The ground-state spin of spins 1/2 on a Möbius ladder with 8 rungs

All 16 sites have spin s = 1/2. H = Σ J Sᵢ·Sⱼ over 24 bonds:
J = 2 on 1–2, 1–16, 2–3, 3–4, 4–5, 5–6, 6–7, 7–8, 8–9, 9–10, 10–11, 11–12, 12–13, 13–14, 14–15, 15–16
J = 1 on 1–9, 2–10, 3–11, 4–12, 5–13, 6–14, 7–15, 8–16
Without diagonalizing, which total spin from 0 to 8 has the least energy E(S)? M is the total Sᶻ.

Bounds are rounded outwards (lower ones down, upper ones up). Differences and the percentage come from the printed bounds.

Lieb–Mattis fails on the loop 1–2–3–4–5–6–7–8–9–1, with its 9 antiferromagnetic bonds. A best collinear state turns 2, 4, 6, 8, 9, 11, 13, 15 down and frustrates 1–16, 8–9, for an energy −10 + 2×1 = −8 and |M| = 0. A matrix-product state certifies E(0) ≤ −15.232. Any sector with a lower bound above that is out.

Split H − 4M into solvable pieces and their symmetry images, whose minima add up to a lower bound. S(A) sums the spins on the sites A, and a ⊗ b → c gives the sizes of two spins and of their sum. M′ is a piece's own M:
  1.5 S₁·S₂ − 1.5M′ is least at 1/2 ⊗ 1/2 → 0: 1.5×(−0.75) − 1.5×0 = −1.125 [16 images]
  0.5 S(1,8)·S(9,16) − 0.5M′ is least at 1 ⊗ 1 → 0: 0.5×(−2) − 0.5×0 = −1 [8 images]
Bonds in several pieces get their full J: 1.5 + 0.5 = 2 on 1–2; 2×0.5 = 1 on 1–9 (and bonds equivalent by symmetry). The pieces' fields total 2×1.5 + 2×0.5 = 4 on every site. The sum is −16×1.125 − 8×1 = −26, so at M = S, E(S) ≥ −26 + 4S. That reaches −15.232 at S ≈ 2.69, and excludes S ≥ 3.

A moment bound minimizes ⟨H⟩ requiring only ⟨O†O⟩ ≥ 0 for spin polynomials O of a given degree (at degree 3, scalars and vectors on connected sites), and that S² acts as S(S+1) in the moments used. Optimality adds two facts about a sector's lowest state: ⟨[H, Sᵢ·Sⱼ×Sₖ]⟩ = 0, and ⟨[O, [H, O]]⟩ ≥ 0 for O = Σ c Sᵢ·Sⱼ. Certified bounds on E(S) (costs are for S = 0), with a dash where one wasn't run:
S | multiplets | degree 1 (8 moments, <0.1 s) ≥ | degree 2 (220, 0.3 s) ≥ | + optimality (220, 0.5 s) ≥ | + degree 3 (592, 1 s) ≥ | trial ≤
0 | 1430 | −28.174 | −15.543 | −15.485 | −15.319 | −15.232
1 | 3432 | −27.568 | −15.042 | −14.949 | −14.720 | −14.335
2 | 3640 | −26.356 | −13.742 | – | – | –
The spins not listed are already excluded.

Degree 1 removes none; degree 2 removes S = 1 and 2. E(0) is enclosed to 0.087 (0.57% of 15.232). So the ground state has S = 0, as the collinear state suggests. The lowest level of another spin lies between −14.72 + 15.232 = 0.512 and −14.335 + 15.319 = 0.984 higher.

Uncertified, symmetrized ⟨Sᵢ·Sⱼ⟩ at S = 0 in the last relaxation (trial state in brackets), for one bond of each symmetry class: −0.40 (−0.40) on 1–2, −0.31 (−0.32) on 1–9.